The magnetization curve of the spin-(1, ½) XXZ sawtooth chain with single-ion anisotropy

Each cell n ∈ ℤ has spins aₙ and bₙ of lengths 1 and ½ (ħ = 1), and

H = H₀ − h Sᶻ_total, with H₀ = Σₙ [aˣₙbˣₙ + aʸₙbʸₙ + bˣₙaˣₙ₊₁ + bʸₙaʸₙ₊₁ + 2 (aᶻₙbᶻₙ + bᶻₙaᶻₙ₊₁) + 0.5 (aˣₙaˣₙ₊₁ + aʸₙaʸₙ₊₁) + aᶻₙaᶻₙ₊₁ + 0.25 (aᶻₙ)²].

Bound M, the ground state's Sᶻ per cell, for h ≥ 0.

Bounds on energies, M and h are rounded outwards (lower ones down, upper ones up). Widths come from the printed bounds.

Let e(h) be the ground-state energy per cell. At h = 3, the translates of

K = 0.75 (aˣ₁bˣ₁ + aʸ₁bʸ₁) + 0.25 (aˣ₂bˣ₂ + aʸ₂bʸ₂) + bˣ₁aˣ₂ + bʸ₁aʸ₂ + 1.25 aᶻ₁bᶻ₁ + 0.75 aᶻ₂bᶻ₂ + 2 bᶻ₁aᶻ₂ + 0.5 (aˣ₁aˣ₂ + aʸ₁aʸ₂) + aᶻ₁aᶻ₂ + 0.25 (aᶻ₁)² − aᶻ₁ − 2 aᶻ₂ − 2.25 bᶻ₁ − 0.75 bᶻ₂

add up to H. The lowest sectors of K begin at −1.460 for total Sᶻ = −1 (8 states), −2.852 for 0 (10), −2.865 for 1 (8) and −2.795 for 2 (4). So e(3) ≥ −2.865.

Below, L ≤ e comes in the same way from clusters of up to nine spins, with optimized weights. These are separate certificates, which are not printed, and L(3) = −2.709 improves on the bound from K. A matrix-product state with ⟨H₀⟩ ≤ ε and magnetization m (both rounded safely) gives e ≤ U = ε − hm, rounded up. Reversing all spins shows that M ≥ 0 for h > 0. A ground state at h is a trial state at h′, so (h′ − h)M ≤ U(h) − L(h′), and the best h′ on each side gives the last column. A cluster certificate proves M = 1.5 for h > 5.251.

h | ε | m | U | L | proved M
0 | −1.5358 | 0 | −1.5358 | −1.574 | within ±0.15
0.5 | −1.4954 | 0.1666 | −1.5787 | −1.61 | 0.009 to 0.31
1 | −1.3037 | 0.404 | −1.7077 | −1.729 | 0.19 to 0.51
1.5 | −1.2059 | 0.5 | −1.9559 | −1.9595 | 0.453 to 0.503
2 | −1.2059 | 0.5 | −2.2059 | −2.2085 | 0.492 to 0.504
2.5 | −1.2059 | 0.5 | −2.4559 | −2.4584 | 0.4964 to 0.5062
3 | −1.2059 | 0.5 | −2.7059 | −2.709 | 0.497 to 0.559
3.5 | −0.5215 | 0.6995 | −2.9697 | −2.985 | 0.52 to 0.83
4 | 0.0013 | 0.8406 | −3.3611 | −3.382 | 0.75 to 0.94
4.5 | 0.6816 | 1 | −3.8184 | −3.828 | 0.87 to 1.01
5 | 0.6816 | 1 | −4.3184 | −4.323 | 0.98 to 1.37
5.5 | 3.25 | 1.5 | −5 | −5 | 1.5

The trial energy −1.2059 − 0.5h exceeds L(1.5) by at most 0.0036 and L(3) by at most 0.0031, so 0.5 − 0.0036/(h − 1.5) ≤ M ≤ 0.5 + 0.0031/(3 − h) in between. For 1.875 ≤ h ≤ 2.625, this keeps M within 0.490 to 0.509, where 1/2 is 1/3 of saturation. The trial state at h = 1.5 has, averaged over n, ⟨aᶻₙ⟩ = 0.698, ⟨bᶻₙ⟩ = −0.198, ⟨aˣₙbˣₙ + aʸₙbʸₙ⟩ = −0.367, ⟨bˣₙaˣₙ₊₁ + bʸₙaʸₙ₊₁⟩ = −0.367, ⟨aᶻₙbᶻₙ⟩ = −0.293, ⟨bᶻₙaᶻₙ₊₁⟩ = −0.293, ⟨aˣₙaˣₙ₊₁ + aʸₙaʸₙ₊₁⟩ = 0.135, ⟨aᶻₙaᶻₙ₊₁⟩ = 0.411 and ⟨(aᶻₙ)²⟩ = 0.880.

The trial energy 0.6816 − h exceeds L(4.5) by at most 0.0096 and L(5) by at most 0.0046, so 1 − 0.0096/(h − 4.5) ≤ M ≤ 1 + 0.0046/(5 − h) in between. For 4.625 ≤ h ≤ 4.875, this keeps M within 0.92 to 1.04, where 1 is 2/3 of saturation. The trial state at h = 4.5 has, averaged over n, ⟨aᶻₙ⟩ = 0.703, ⟨bᶻₙ⟩ = 0.297, ⟨aˣₙbˣₙ + aʸₙbʸₙ⟩ = −0.230, ⟨bˣₙaˣₙ₊₁ + bʸₙaʸₙ₊₁⟩ = −0.230, ⟨aᶻₙbᶻₙ⟩ = 0.149, ⟨bᶻₙaᶻₙ₊₁⟩ = 0.149, ⟨aˣₙaˣₙ₊₁ + aʸₙaʸₙ₊₁⟩ = −0.070, ⟨aᶻₙaᶻₙ₊₁⟩ = 0.407 and ⟨(aᶻₙ)²⟩ = 0.703.

At h = 2.5, the rows 1.5 and 3 give (−1.9595 + 2.4559)/1 ≤ M ≤ (−2.4559 + 2.709)/0.5. That interval depends on the cluster (a run of sites in the order a₁, b₁, a₂, …) as follows. The row a₁…b₂ beats the −2.865 of K on the same cluster, because K has simple weights in place of the optimal ones.

best of up to three clusters of each length, by the sum of both L | L(1.5) | L(3) | M(2.5) | width, as a part of saturation | time
a₁b₁a₂ | −2.148 | −2.905 | 0.30 to 0.90 | 40% | 0.04 s
a₁…b₂ | −2.109 | −2.783 | 0.34 to 0.66 | 21% | 0.08 s
a₁…a₃ | −1.975 | −2.723 | 0.480 to 0.535 | 3.7% | 0.1 s
a₁…b₃ | −1.973 | −2.717 | 0.482 to 0.523 | 2.7% | 0.5 s
a₁…a₄ | −1.962 | −2.7118 | 0.493 to 0.512 | 1.3% | 1 s
a₁…b₄ | −1.962 | −2.7109 | 0.493 to 0.510 | 1.1% | 4 s
first table (up to 9 spins) | −1.9595 | −2.709 | 0.4964 to 0.5062 | 0.65% | 12 s

The rounded table can't prove an exactly flat plateau, but it limits how wide one can be. A state of magnetization M has ⟨H₀⟩ ≥ L + hM for every row of the first table. To be a ground state it must lie at or below every trial energy, which is possible only between the fields listed here for chosen values of M.

M | ⟨H₀⟩ ≥ | lowest h | highest h
0 | −1.574 | 0 | (−1.4954 + 1.574)/0.1666 ≤ 0.48
1/2 | −1.2084 | (−1.2084 + 1.3037)/(0.5 − 0.404) ≥ 0.99 | (−0.5215 + 1.2084)/(0.6995 − 0.5) ≤ 3.45
1 | 0.677 | (0.677 − 0.0013)/(1 − 0.8406) ≥ 4.23 | (3.25 − 0.677)/(1.5 − 1) ≤ 5.15